Exactly solvable pieces for the spin-1 Heisenberg model on the square-hexagon-dodecagon lattice, J = (1, 1/4, 1/2)

Spins 1 sit on the infinite square-hexagon-dodecagon lattice (4.6.12). Its 2D cell has twelve sites (A1 to A12), and A10(−1,1) is A10 shifted by (−1,1) cells. Each cell's 18 bonds form three symmetry classes:
class 1, J₁ = 1: A1–A4, A2–A3, A5–A6, A7–A9, A8–A11, A10–A12 (making dimers)
class 2, J₂ = 1/4: A1–A2, A3–A4, A5–A11, A6–A8, A7–A10, A9–A12 (making dimers)
class 3, J₃ = 1/2: A1–A5, A2–A10(−1,1), A3–A8(0,1), A4–A9, A6–A7, A11–A12(−1,0) (making dimers)
H = Σ J Sᵢ·Sⱼ counts each bond once, with ħ = 1. Bound the ground-state energy per site, e.

Decimal bounds are rounded outwards (lower ones down, upper ones up). Gaps and percentages come from the printed numbers.

Let cₖ be the mean of ⟨S·S⟩ over class k. The classes have 1/2, 1/2 and 1/2 bonds per site, so e = (1/2)c₁ + (1/8)c₂ + (1/4)c₃. An operator inequality on a small piece, averaged over its symmetry copies, constrains c₁, c₂ and c₃ in any state. Minimizing e under such constraints gives a lower bound. A piece's sites are numbered as listed, and a sum of spins shares its letter with its quantum number.

Single bonds allow −2 ≤ c₁, c₂, c₃ ≤ 1, so e ≥ −7/4, with the optimum c = (−2, −2, −2).

Stars.
(a) On the two-arm star {A1, A2, A4}, K = S₂+S₃ and T = S₁+K give S₁·K = (1/2)T(T+1) − (1/2)K(K+1) − 1, with minimum −3 at (K, T) = (2, 1) (next −2 at (1, 0), then −1 at (1, 1) and (2, 2)). Its bonds 1–3 (class 1) and 1–2 (class 2) give c₁ + c₂ ≥ −3, which the last optimum's −4 violates.
(b) The two-arm star {A1, A4, A5} has the levels of (a). Its bonds 1–2 (class 1) and 1–3 (class 3) give c₁ + c₃ ≥ −3, which the last optimum's −4 violates.
By c₁ ≥ −2, (a) and (b), e = (1/8)c₁ + (1/8)(c₁ + c₂) + (1/4)(c₁ + c₃) ≥ −1/4 − 3/8 − 3/4 = −11/8, now at c = (−2, −1, −1).

Complete multipartite pieces.
(c) On the square {A1, A3, A2, A4} (opposite corners first), K = S₁+S₂, L = S₃+S₄ and T = K+L give K·L = (1/2)T(T+1) − (1/2)L(L+1) − (1/2)K(K+1), with minimum −6 at (K, L, T) = (2, 2, 0) (next −5 at (2, 2, 1)). Its bonds 1–4, 2–3 (class 1) and 1–3, 2–4 (class 2) give 2c₁ + 2c₂ ≥ −6, which the last optimum's −6 just meets.
They gain nothing, as c = (−2, −1, −1) still satisfies the one inequality kept for these pieces.

Trial states give upper bounds.
Put A2, A4, A5, A7, A8 and A12 down and A1, A3, A6, A9, A10 and A11 up in every cell. Then 6 of 6, 6 of 6 and 6 of 6 bonds are antiparallel, so c = (−1, −1, −1) and e ≤ −7/8 = −0.875.
On each antiparallel bond of class 1 or 3, with i up and j down, now apply exp(−2iθ SˣᵢSʸⱼ), and write s = sin θ, u = cos θ. These gates commute, and a partner of spin S shortens a site's mean spin by u^(2S). Summing 2S over a site's partners gives m = 4. With g = uᵐ⁻¹, a gated bond's ⟨S·S⟩ is multiplied by gᵢgⱼ + s(gᵢ + gⱼ), and any other's by u^(2S) for each partner that its ends don't share:
  c₁ = −u⁶ − 2su³
  c₂ = −u⁸
  c₃ = −u⁶ − 2su³
At s = 0.23, c ≈ (−1.2735, −0.8046, −1.2735) and e ≤ −1.0557.
Or isolate the bonds {A1, A4}, {A2, A3}, {A5, A6}, {A7, A9}, {A8, A11} and {A10, A12}, repeated in every cell. Rotation-averaged ground states make all other bonds vanish. So e ≤ (−6 × 2)/12 = −1.

Each row keeps the pieces above it, except in the last column. Gaps run from the exact fractions above to the −1.0557 of the gated state, relative to its magnitude.
pieces added | inequalities kept for these pieces (the strongest for each left side) | e ≥ | gap | e ≥ from these and single bonds
single bonds | 6 | −1.7500 | 66% | −1.7500
stars | 4 | −1.3750 | 30% | −1.3750
complete multipartite pieces | 1 | −1.3750 | 30% | −1.6250
The last column also rests on:
  for complete multipartite pieces, e = (3/8)c₁ + (1/4)c₃ + (1/16)(2c₁ + 2c₂) ≥ −3/4 − 1/2 − 3/8 = −13/8
Of the inequalities kept in all rows together, two aren't printed above, as no bound in the table needs them.

So −1.3750 ≤ e ≤ −1.0557. The gated state leaves slack 0.7265 in c₁ ≥ −2, 0.9219 in (a) and 0.4530 in (b). Multiplied by 1/8, 1/8 and 1/4, that is 28.4%, 36.1% and 35.5% of the gap of 0.3193. With e ≤ −1.0557, the inequalities above force c₁ ≤ −0.611; c₃ ≤ 0.278.

Varying J₃ alone also uses:
  c₁ + c₂ + c₃ ≥ −4, from equal weights on the three-arm star {A1, A2, A4, A5}
The bound is then a broken line:
J₃ | optimal c | e ≥
0 to 1 | (−2, −1, −1) | −9/8 − (1/2)J₃
1 to 2 | (−1, −1, −2) | −5/8 − J₃